Two proposed lower bounds for one electron and charges 3/4 and 3/4 at R = 1.5

In atomic units and in the continuum, h = −∇²/2 − 3/(4r₁) − 3/(4r₂), with the centres fixed 1.5 apart. E is its lowest level.
Test these claims.
(a) The first atom has at least −9/32, and by Newton's theorem its cloud feels at most (3/4)/1.5 from the other centre, so E ≥ −9/32 − (3/4)/1.5.
(b) By Teller's theorem the total energy, with the repulsion (9/16)/1.5, is at least that of the separated parts, so E ≥ −9/32 − (9/16)/1.5.

Final and intermediate bounds are rounded outwards (lower ones down, upper ones up), with their coefficients and those of P rounded in the safe direction. The gap comes from the printed bounds.

1. A bound that holds. Put ξ = (r₁ + r₂)/1.5, η = (r₂ − r₁)/1.5, x = η² and ψ = (ξ + c)^σ·e^(−pξ)P(x), with σ = 2.25/(2p) − 1. Then hψ/ψ + 2p²/1.5² = (GP/P − f)/(2r₁r₂), where y = 1/(ξ + c),
f = σ[2pc + σ + 1 − 2(p(c² − 1) + cσ)y + (σ − 1)(c² − 1)y²] and GP = (1 − x)(p²P − 2P′ − 4xP″) + 4xP′.
By Barta's inequality, P > 0 and GP ≥ P·max f prove that h is at least −2p²/R², with R the distance between the centres. P comes from the power series, and a polynomial is nonnegative on [0, 1] if its coefficients' running sums are.
At p = 0.945, σ = 2.25/1.89 − 1 ≈ 0.19048, and c = 0.92 gives f ≤ 0.5580 − 0.0114y + 0.0237y² ≤ 0.5585 for 0 < y ≤ 1/1.92.
P = 1 + 0.167x has GP − 0.5585P = 0.000525 + 0.164840675x − 0.149135175x², with running sums 0.000525, 0.165365675, 0.0162305.
So E ≥ −2·0.945²/1.5² = −0.7938.

2. A trial state. Take e^(−0.87ξ)Y with Y = 1 + 0.2η². The volume element is (ξ² − η²)dξ dη. So for charges Z₁ and Z₂ and a decay rate w in ξ, ⟨h⟩ = 2⟨w²(ξ² − 1) + (1 − η²)Y′²/Y² − R(Z₁ + Z₂)ξ − R(Z₁ − Z₂)η⟩/(R²⟨ξ² − η²⟩), with separate averages over ξ and η. The weight e^(−1.74ξ) on ξ > 1 gives ⟨ξ⟩ = 137/87 and ⟨ξ²⟩ = 21269/7569. Also
Y² = 1 + 0.4η² + 0.04η⁴ and (1 − η²)Y′² = 0.16η² − 0.16η⁴.
The weight Y² has mean 428/375 on |η| < 1, and gives ⟨η²⟩ = 275/749 and ⟨(1 − η²)Y′²/Y²⟩ = 2/107. So
⟨h⟩ ≈ 2(0.87²·1.81 + 0.018692 − 2.25·1.5747)/(1.5²(2.8100 − 0.36716)), and ⟨h⟩ ≤ −0.7839.

3. The claims.
(a) comes to −0.7813 (rounded down), and is false: the trial state lies at least 0.0026 below it. Newton's theorem needs a spherical cloud, and the electron can move towards the other centre.
(b) comes to −0.6563 (rounded down), and is false: the trial state lies at least 0.1276 below it. Teller's theorem is about the Thomas–Fermi functional, not the Schrödinger equation.

Result: −0.7938 ≤ E ≤ −0.7839. The gap is 1.3% of the trial state's total binding, 0.7839.